Boundary terms in a cluster bound for the Hubbard model on the square-kagome lattice at n = 1

Spin-½ electrons move on an infinite two-dimensional lattice with sites A, B, C, D, E and F in each cell. Each cell's bonds, with the far end's cell offset in brackets, are of two types:
  α: A–B, A–C, B–D, C–D
  β: A–E, A–F, B–E, C–F, E–C(1,0), E–D(1,0), F–B(0,1), F–D(0,1)
Each site has four bonds.

  H = −Σ_bonds t T_ij + Σ_sites U d_i,

with T_ij = Σ_σ (c†_iσ c_jσ + h.c.), n_i = n_i↑ + n_i↓ and d_i = n_i↑ n_i↓. Here t = 1 and U = 12. There is n = 1 electron per site, and e is the ground-state energy per site.

Take the cluster A00 B00 C00 D00 E00, with sites numbered 1 to 5 in that order. Sites are named by position, so B10 is site B of cell (1,0). Which equalities between the means of equivalent operators raise its lower bound on e most, starting from equal weights?

Bounds are rounded outwards (lower ones down, upper ones up). Gaps and percentages come from the printed numbers.

Averaging a ground state over the lattice's symmetries keeps its energy and gives equivalent terms equal means. The equivalent sites are A ~ B ~ C ~ D and E ~ F. So if a cluster operator h has the same total coefficient, for each type of term, as one cell of H − μ Σ n_i, then 6e − 6μ = ⟨h⟩, which is at least the lowest level λ of h over all sectors of particle number and Sᶻ. Each bound has its own best μ, and a cluster's means refer to a mixture of the lowest states of h with the right density. The cluster has the bonds α 12 13 24 34, β 15 25. Equal weights give
  h = −(T_12 + T_13 + T_24 + T_34) − 4(T_15 + T_25) + 12(d_1 + d_2 + d_3 + d_4) + 24 d_5 − μ[(n_1 + n_2 + n_3 + n_4) + 2 n_5],
and e ≥ −0.8563 at μ ≈ 6.95. The largest sector has 100 states. Some of the means that should agree are (uncertified)
  d_1 0.058, d_3 0.018;
  T_12 0.012, T_13 0.183, T_34 0.638.

Upper bounds come from trial states. Uncorrelated sites, filled at random so as to minimize just the on-site terms, have energy 0. A Hartree–Fock state (local spins up to 0.48, hardly any net spin) gives e ≤ −0.2481. Separate strips holding 11/12 of the bonds, in matrix-product states of bond dimension 120, give e ≤ −0.2889. A gap is the distance from a lower bound to −0.2889, relative to the energy 0.2889 gained over the uncorrelated sites.

If operators O₁ and O₂ are equivalent in the lattice, a multiple of O₁ − O₂ may be added to h, and the best one forces ⟨O₁⟩ = ⟨O₂⟩. Below, operators are averaged over the permutations generated by (1 2)(3 4). We write S_i for the spin at i, X_ij = Σ_σ (c†_iσ c_jσ + h.c.) n_i,−σ, Y_ij = Σ_σ (c†_iσ c_jσ + h.c.)(n_i,−σ − n_j,−σ)² and S_ij = ½ c†_i σ c_j + h.c. (σ being the Pauli matrices). For the five types of operator whose means disagree most, among simple ones on up to three orbitals, imposing just the most violated relation gives
  S_1·S_2 − S_3·S_4, with mean 0.910: e ≥ −0.8373;
  n_3 S_1·S_2 − n_1 S_3·S_4, with mean 0.909: e ≥ −0.8373;
  T_34 − T_12, with mean 0.626: e ≥ −0.8364;
  Y_34 − Y_12, with mean 0.624: e ≥ −0.8363;
  n_1 T_34 − n_3 T_12, with mean 0.620: e ≥ −0.8364.
Each step below makes such trials and keeps the best, reoptimizing all coefficients. An arrow is a translation, and ~ another symmetry.
step | O₁ | O₂ | their sites | ⟨O₁⟩, ⟨O₂⟩ before | both after | lower bound | its rise as a share of the starting gap
1 | Y_34 | Y_12 | C00 D00 ~ A00 B00 | 0.628, 0.004 | 0.002 | −0.8363 | 3.5%
2 | T_13 | T_34 | A00 C00 ~ C00 D00 | 0.382, 0.002 | 0.069 | −0.7757 | 11%
3 | n_3 d_1 | n_1 d_3 | C00 A00 ~ A00 C00 | 0.057, 0.0004 | 0.043 | −0.6920 | 15%
4 | S_1·S_2 | S_1·S_3 | A00 B00 ~ A00 C00 | 0.183, −0.228 | 0.134 | −0.6610 | 5.5%
5 | n_3 n_4 | n_1 n_2 | C00 D00 ~ A00 B00 | 1.072, 0.931 | 0.991 | −0.6279 | 5.8%
6 | X_12 | X_31 | A00 B00 ~ C00 A00 | 0.079, 0.034 | 0.068 | −0.6178 | 1.8%
7 | T_34 | T_12 | C00 D00 ~ A00 B00 | 0.122, 0.029 | 0.079 | −0.6027 | 2.7%
8 | X_31 | X_13 | C00 A00 ~ A00 C00 | 0.084, 0.023 | 0.102 | −0.5802 | 4.0%
9 | n_3 T_12 | n_3 T_24 | C00 A00 B00 ~ C00 B00 D00 | 0.163, 0.129 | 0.136 | −0.5765 | 0.7%
10 | S_1·S_23 | S_3·S_14 | A00 B00 C00 ~ C00 A00 D00 | 0.002, −0.024 | −0.002 | −0.5754 | 0.2%
11 | n_1 n_2 n_3 | n_1 n_3 n_4 | A00 B00 C00 ~ A00 C00 D00 | 1.000, 0.982 | 0.994 | −0.5652 | 1.8%
12 | X_14 | X_32 | A00 D00 ~ C00 B00 | −0.024, −0.067 | −0.048 | −0.5643 | 0.2%

At step 3 the largest mismatch, 0.564 between n_3 S_1·S_2 and n_1 S_3·S_4, would have gained 0.0022, against 0.0837 for the one kept. Steps 1, 3, 4, 5, 6, 8, 9, 10, 11 and 12 bring in operators that h did not contain. Rounded to three decimals, the final certificate, at μ = 5.574, adds to h
  0.055(Y_34 − Y_12) + 5.084(T_13 − T_34) + 19.135(n_3 d_1 − n_1 d_3) + 0.809(S_1·S_2 − S_1·S_3) + 6.369(n_3 n_4 − n_1 n_2) + 7.569(X_12 − X_31) + 6.015(T_34 − T_12) + 2.916(X_31 − X_13) + 0.878(n_3 T_12 − n_3 T_24) + 0.056(S_1·S_23 − S_3·S_14) + 4.875(n_1 n_2 n_3 − n_1 n_3 n_4) + 0.26(X_14 − X_32).
With 0, 1, 2, … electrons the lowest levels are about 0.00, −17.68, −31.11, −35.76, −36.829, −36.830, −36.830, −35.16, −29.24, −15.06, 5.11. The proved minimum gives e ≥ [−36.8305 + 5.574 × 6]/6 ≥ −0.5645. A separate certificate, not shown, has less rounded coefficients, and its own minimum over all particle numbers gives −0.5643.

Optimizing the weights of H's terms imposes 4 relations and gives −0.6159. Whole families, with P_ij = c†_i↑ c†_i↓ c_j↓ c_j↑ + h.c. and R_kij = c†_k↑ c†_k↓ (c_i↓ c_j↑ + c_j↓ c_i↑) + h.c., add to that:
family | more relations | lower bound | share of that gap closed
+ X_ij | 4 | −0.5752 | 12%
+ S_i·S_j | 2 | −0.6018 | 4.3%
+ n_k S_i·S_j | 4 | −0.6067 | 2.8%
+ n_i d_j | 4 | −0.6101 | 1.8%
+ d_i d_j | 2 | −0.6102 | 1.7%
+ n_i n_j | 2 | −0.6111 | 1.5%
+ Y_ij | 2 | −0.6123 | 1.1%
+ P_ij | 2 | −0.6139 | 0.6%
+ d_k S_i·S_j | 4 | −0.6148 | 0.3%
+ S_k·S_ij | 4 | −0.6153 | 0.2%
+ the families on up to two orbitals together | 18 | −0.5467 | 21%
+ the families on up to three orbitals together | 43 | −0.5383 | 24%
The first eight families' largest mismatches at the optimized weights are X_12 0.080 against X_31 0.017; S_3·S_4 0.229 against S_1·S_3 −0.305; n_1 S_3·S_4 0.232 against n_3 S_2·S_4 −0.313; n_3 d_1 0.043 against n_3 d_4 0.017; d_1 d_3 0.002 against d_1 d_2 0.00001; n_1 n_3 1.035 against n_3 n_4 0.984; Y_13 0.030 against Y_34 −0.00009; P_13 0.0001 against P_34 −0.051.
The families R_kij, d_k T_ij, n_k T_ij and n_k n_i n_j, with 13 relations in all, gain next to nothing alone and have no row. The last row took 2 s from a warm start, and the twelve chosen relations reach 92% of its gain over their starting point.

The gap 0.2494 of the best bound splits among the terms of H by the difference of their uncertified means:
term | coefficient per site | mean in the bound | in the best trial state | part of the gap
d_i on A, B, C and D | 8 | 0.0377 | 0.0238 | −0.111
d_i on E and F | 4 | 0.0438 | 0.0219 | −0.088
T_ij on α bonds | −2/3 | 0.1377 | 0.3137 | −0.117
T_ij on β bonds | −4/3 | 0.6922 | 0.2683 | 0.565

Result: −0.5383 ≤ e ≤ −0.2889, a gap of 86%. The lower bound comes from adding the families on up to three orbitals together, by a separate certificate that is not shown. The best mean-field energy found, −0.2481, is too high by 0.0408 to 0.2902.